A quantum Hall bilayer at total filling 4/5 of a Landau level that is 75% n = 1 and 25% n = 0, with bare Coulomb repulsion

Spin-polarized electrons, half in each of two infinite planes, are confined to a Landau level that is 75% n = 1 and 25% n = 0, at total filling ν = 4/5, with no tunnelling. Lengths are in magnetic lengths ℓ, and energies in e²/ℓ. The pair potential is v(r) = 1/r, with transform v̂(k) = 2π/k. The level's form factor is F = 1 − (3/8)x, with x = k². Between the layers it is v_o = v(√(r² + d²)), for separations d = 0.3, 0.6 and 2. We bound ε, the least interaction energy per particle less the uniform mean field, in this projected model.

Bounds are rounded outwards: lower ones and their terms down, and upper ones (the trial states' energies) up. Gaps and percentages come from the printed numbers.

A particle has on average aₘ ≥ 0 partners of relative angular momentum m in its own layer, and bₘ ≥ 0 in the other. The guiding centres Rⱼ have three nonnegative structure factors s = ⟨|Σⱼσⱼ exp(ik·Rⱼ)|²⟩/N, averaged over angles. In s₊, σ = 1 and the mean density's peak is removed; in s₋, σ = ±1 by layer; and in sₓ, σ flips the layer. With [f] = ∫s f exp(−x/2) dx, x = k² and Laguerre's Lₘ(x),

aₘ = 4/5 − 2(−1)ᵐ + ([Lₘ]₊ + [Lₘ]₋)/2, bₘ = 4/5 + ([Lₘ]₊ − [Lₘ]₋)/2, [Lₘ]ₓ = (−1)ᵐ(2 − bₘ).

The last relation holds because swapping a pair's labels is, by the statistics, swapping its positions. Likewise aₘ = 0 for even m. With U_± = F²(v̂ ± v̂_o)/(8π), ε = ε₀ + ([U₊]₊ + [U₋]₋)/2, where ε₀ = −½∫(U₊ + U₋) exp(−x/2) dx = −0.42104, rounded down. Since s ≥ 0, any W ≤ U has [W] ≤ [U], and any Y ≥ 0 has [Y] ≥ 0. A certificate is a W whose moment the constraints bound from below. Interval arithmetic proves each inequality for all x > 0.

d = 0.3.
W₊ = 0.03655L₀ + 0.0108L₁ + 0.0259L₂ + 0.00135L₃ = 0.0746 − 0.06665x + 0.02995x²/2 − 0.00135x³/6 ≤ U₊
W₋ = 0.02925L₀ + 0.0108L₁ + 0.0151L₂ + 0.00075L₃ = 0.0559 − 0.04325x + 0.01735x²/2 − 0.00075x³/6 ≤ U₋

x | 0.5 | 1 | 2 | 2.9 | 3.1 | 4 | 7 | 10.1
U₊ | 0.4222 | 0.1700 | 0.0183 | 0.0018 | 0.0060 | 0.0484 | 0.3623 | 0.8468
W₊ | 0.0450 | 0.0227 | −0.0006 | 0.0018 | 0.0052 | 0.0332 | 0.2647 | 0.6972
U₋ | 0.0446 | 0.0253 | 0.0038 | 0.0004 | 0.0015 | 0.0141 | 0.1367 | 0.3757
W₋ | 0.0364 | 0.0212 | 0.0031 | 0.0004 | 0.0015 | 0.0137 | 0.1354 | 0.3752

So [W₊]₊ + [W₋]₋ = 0.1662 − 0.1492ν + 0.0073b₀ + 0.0216a₁ + 0.0108b₂ + 0.0021a₃ + 0.0006b₃, and ε ≥ −0.42104 + 0.02342 = −0.39762.

d = 0.6.
W₊ = 0.043L₀ + 0.015L₁ + 0.0245L₂ + 0.0015L₃ = 0.084 − 0.0685x + 0.029x²/2 − 0.0015x³/6 ≤ U₊
W₋ = 0.04L₀ + 0.015L₁ + 0.0215L₂ + 0.0015L₃ = 0.078 − (1/16)x + 0.026x²/2 − 0.0015x³/6 ≤ U₋

x | 0.5 | 1 | 2 | 2.8 | 3.1 | 4 | 7 | 11.2
U₊ | 0.3861 | 0.1513 | 0.0158 | 0.0005 | 0.0051 | 0.0407 | 0.3005 | 0.8676
W₊ | 0.0533 | 0.0298 | 0.0030 | 0.0004 | 0.0035 | 0.0260 | 0.2293 | 0.7844
U₋ | 0.0807 | 0.0441 | 0.0063 | 0.0002 | 0.0024 | 0.0218 | 0.1985 | 0.6622
W₋ | 0.0500 | 0.0283 | 0.0030 | −0.0006 | 0.0017 | 0.0200 | 0.1918 | 0.6575

So [W₊]₊ + [W₋]₋ = 0.192 − 0.168ν + 0.003b₀ + 0.03a₁ + 0.003b₂ + 0.003a₃, and ε ≥ −0.4211 + 0.0288 = −0.3923.

d = 2.
W₊ = 0.03L₀ + 0.0075L₁ + 0.0205L₂ − 0.002L₄ = 0.056 − 0.0405x + 0.0085x²/2 + 0.008x³/6 − 0.002x⁴/24 ≤ U₊
W₋ = W₊ ≤ U₋

x | 0.5 | 1 | 1.8 | 2.9 | 3 | 4 | 9 | 9.1
U₊ | 0.2901 | 0.1109 | 0.0210 | 0.0012 | 0.0023 | 0.0318 | 0.4712 | 0.4835
W₊ | 0.0370 | 0.0210 | 0.0038 | 0.0009 | 0.0020 | 0.0260 | 0.4610 | 0.4727
U₋ | 0.1767 | 0.0844 | 0.0183 | 0.0011 | 0.0022 | 0.0307 | 0.4689 | 0.4812

So [W₊]₊ + [W₋]₋ = 0.164 − 0.112ν + 0.015a₁, and ε ≥ −0.4211 + 0.0372 = −0.3839.

Upper bounds come from Hartree–Fock states. In a coherent one every electron is in the layers' even superposition, and in a staggered one each layer has its own shifted copy of the pattern.

State | d = 0.3 | d = 0.6 | d = 2
coherent uniform occupation | −0.3070 | −0.287 | −0.240
coherent stripes | −0.3488 (period 5.2) | −0.327 (period 5.2) | −0.275 (period 5.3)
coherent triangular Wigner crystal | −0.3586 (of holes) | −0.336 (of holes) | −0.282 (of holes)
coherent triangular crystal of 2-particle bubbles | −0.3400 (of holes) | −0.319 (of holes) | −0.270 (of holes)
staggered stripes | −0.3321 (period 8.4) | −0.321 (period 5.1) | −0.318 (period 4.5)
staggered triangular Wigner crystal | −0.3367 | −0.336 | −0.336
staggered square Wigner crystal | −0.3351 | −0.335 | −0.335
staggered square crystal of 2-particle bubbles | −0.3350 | −0.329 | −0.319

Optimized lower bounds follow, first from the pair constraints up to a given m, and last with one group of them left out.

Constraints | d = 0.3 | d = 0.6 | d = 2 | Time
s ≥ 0 alone | −0.4211 | −0.422 | −0.422 | –
m ≤ 1 | −0.4211 | −0.422 | −0.422 | 0.09 s
m ≤ 3 | −0.3975 | −0.392 | −0.388 | 0.1 s
m ≤ 5 | −0.3944 | −0.388 | −0.383 | 0.2 s
m ≤ 7 | −0.3941 | −0.388 | −0.383 | 0.2 s
m ≤ 11 | −0.3940 | −0.387 | −0.382 | 0.3 s
m ≤ 15 | −0.3940 | −0.387 | −0.382 | 0.5 s
m ≤ 19 | −0.3939 | −0.387 | −0.382 | 0.7 s
m ≤ 19 without the statistics' zeros | −0.3958 | −0.391 | −0.388 | –
m ≤ 18 without aₘ ≥ 0 | −0.3958 | −0.390 | −0.385 | –
m ≤ 19 without bₘ ≥ 0 | −0.3983 | −0.389 | −0.382 | –
m ≤ 19 without sₓ ≥ 0 | −0.3940 | −0.387 | −0.382 | –

With gaps relative to the best trial energy:
At d = 0.3, −0.3939 ≤ ε ≤ −0.3586 (9.8%).
At d = 0.6, −0.387 ≤ ε ≤ −0.336 (15%).
At d = 2, −0.382 ≤ ε ≤ −0.336 (14%).

The first amplitudes at the relaxations' optima are uncertified, and 0 means under 0.0005.

m | 0 | 1 | 2 | 3 | 4 | 5 | 6 | 7
pseudopotential Vₘ in a layer | 0.647 | 0.469 | 0.409 | 0.304 | 0.258 | 0.228 | 0.207 | 0.191
d = 0.3, Vₘ across | 0.575 | 0.439 | 0.374 | 0.299 | 0.256 | 0.227 | 0.207 | 0.191
d = 0.3, aₘ | 0 | 0 | 0 | 2.10 | 0 | 4.04 | 0 | 0.48
d = 0.3, bₘ | 0 | 2.72 | 0 | 0.54 | 1.18 | 0 | 0 | 0
d = 0.6, Vₘ across | 0.515 | 0.409 | 0.347 | 0.290 | 0.251 | 0.225 | 0.205 | 0.190
d = 0.6, aₘ | 0 | 0 | 0 | 2.08 | 0 | 4.13 | 0 | 0.47
d = 0.6, bₘ | 0 | 2.74 | 0 | 0.55 | 1.01 | 0.08 | 0.06 | 0.15
d = 2, Vₘ across | 0.335 | 0.294 | 0.262 | 0.237 | 0.217 | 0.200 | 0.187 | 0.175
d = 2, aₘ | 0 | 0 | 0 | 2.04 | 0 | 4.33 | 0 | 0.10
d = 2, bₘ | 0.004 | 2.72 | 0 | 0.81 | 0.45 | 0 | 0.64 | 0.67